Partition function of an Ising spin glass on a bipyramid over an 11-gon

Spins σ = ±1 on sites a to m have H = −ΣJσσ′ over 33 bonds.
J = 1: ac, cd, de, dm, fg, jm, kl
J = −1: ab, af, ah, bm, cm, gh, hi, jk, km, lm
J = 2: ag, aj, bc, ef, em, fm, gm, ij, im
J = −2: ad, ae, ai, ak, al, bl, hm
Bound ln Z at kT = 3.

Bounds are rounded outwards (lower ones down, upper ones up), and the gaps between them come from the printed numbers.

As a trial state, keep only the tree ad, ae, ak, al, bc, bl, ef, fm, gm, hm, ij, im. Correlations multiply along it, with t₁ = tanh(1/3) = 0.3215 and t₂ = tanh(2/3) = 0.5828, so the other bonds' J⟨σσ⟩ are: ab via l, −t₂²; ac via lb, t₂³; af via e, t₂²; ag via efm, −2t₂⁴; ah via efm, −t₂⁴; ai via efm, 2t₂⁴; aj via efmi, −2t₂⁵; bm via laef, t₂⁵; cd via bla, −t₂⁴; cm via blaef, t₂⁶; de via a, t₂²; dm via aef, t₂⁴; em via f, 2t₂²; fg via m, t₂²; gh via m, t₂²; hi via m, t₂²; jk via imfea, −t₂⁶; jm via i, t₂²; kl via a, t₂²; km via aef, −t₂⁴; lm via aef, −t₂⁴. Gibbs–Bogoliubov adds (8t₂² + t₂³ − 3t₂⁴ − t₂⁵)/T to 13 ln 2 + 12 ln cosh(2/3), so ln Z ≥ 12.334. Retuning the tree's correlations gives 12.588, with im moving most, to 0.83.

If a random tree contains each bond with probability ρ, then H is the mean of tree models with couplings J/ρ, and convexity bounds ln Z from above. With the three trees
ad, ak, bm, cm, dm, em, fm, gh, gm, im, jk, kl
ab, ac, ae, af, aj, ak, cd, gm, hi, ij, jm, lm
ag, ah, ai, al, bc, bl, de, ef, fg, hm, ij, km
equally likely, ln Z ≤ 13 ln 2 + (23/3) ln cosh(1) + (13/3) ln cosh(2) ≤ 18.079. Weighting all spanning trees by Π|J| makes ρ = |J| times the effective resistance: it runs from about 0.23 on af to about 0.57 on bc. The unrounded values give 17.865.

Any n sites can hold Σρ ≤ n − 1, and within that limit the best ρ evens out |J|/ρ. The densest part is the whole graph, with Σ|J| = 49 for twelve tree bonds. So ln Z ≤ 13 ln 2 + 12 ln cosh(49/36) ≤ 17.791, whatever the signs.

Splitting Z by the relative signs of some spins merges them into one, which feels the sum of their fields. Each line bounds one branch's ln Z with its own best ρ, after any constant ΣJσσ′/T among the merged spins.
a = m: field −2b − d + f + 4g − 3h + 3j − 3k − 3l; 12 ln 2 + 2 ln cosh(4/3) + 4 ln cosh(5/4) + ln cosh(1) + 4 ln cosh(3/4) ≤ 13.743
a = −m: field 2c − 3d − 4e − 3f + h − 4i + j − k − l; 12 ln 2 + 2 ln cosh(3/2) + 2 ln cosh(4/3) + 2 ln cosh(1) + 3 ln cosh(8/9) + 2 ln cosh(2/3) ≤ 13.782
a = m = b: field 2c − d + f + 4g − 3h + 3j − 3k − 5l; −2/3 + 11 ln 2 + ln cosh(5/3) + 4 ln cosh(4/3) + ln cosh(1) + 4 ln cosh(3/4) ≤ 12.263
a = m = −b: field −2c − d + f + 4g − 3h + 3j − 3k − l; 2/3 + 11 ln 2 + 2 ln cosh(4/3) + 2 ln cosh(7/6) + ln cosh(1) + 4 ln cosh(3/4) + ln cosh(2/3) ≤ 12.513
a = −m = b: field 4c − 3d − 4e − 3f + h − 4i + j − k − 3l; 11 ln 2 + 4 ln cosh(3/2) + ln cosh(4/3) + 3 ln cosh(1) + 2 ln cosh(2/3) ≤ 13.471
a = −m = −b: field −3d − 4e − 3f + h − 4i + j − k + l; 11 ln 2 + 2 ln cosh(3/2) + 2 ln cosh(4/3) + ln cosh(1) + 4 ln cosh(2/3) + ln cosh(1/3) ≤ 12.069
The table sums Z over these branches and those of further splits, giving each its own retuned tree for the lower bound. The spins are picked greedily for the upper bound, in an untimed search. Gaps are relative to ln Z − 13 ln 2, which by enumeration is 4.325.
spins merged | ln Z ≥ | ln Z ≤ | gap | time
am | 13.168 | 14.456 | 30% | 0.1 s
amb | 13.233 | 14.128 | 21% | 0.2 s
ambj | 13.270 | 13.789 | 12% | 0.4 s
ambjc | 13.287 | 13.522 | 5.4% | 0.6 s
ambjch | 13.309 | 13.476 | 3.9% | 1 s
ambjche | 13.324 | 13.430 | 2.5% | 2 s
ambjchef | 13.329 | 13.360 | 0.72% | 2 s

Of 22 rings of 3 bonds, abc, abl, acd, afg, ahi, aij, blm and cdm are frustrated; of 77 rings of 4 bonds, 40 are frustrated. Enumeration gives the levels −29 (×8), −27 (×10), −25 (×16), −23 (×56), … and ln Z = 13.336. Bethe's choice ρ = 1 gives 13.258, which the bounds already show to be too low. At other temperatures, without branching, ln Z is bounded as follows.
T | tree ≥ | exact | reweighted ≤
12 | 9.19 | 9.30 | 9.70
6 | 9.85 | 10.19 | 11.60
3/2 | 21.20 | 21.91 | 33.42
3/4 | 40.13 | 40.84 | 66.03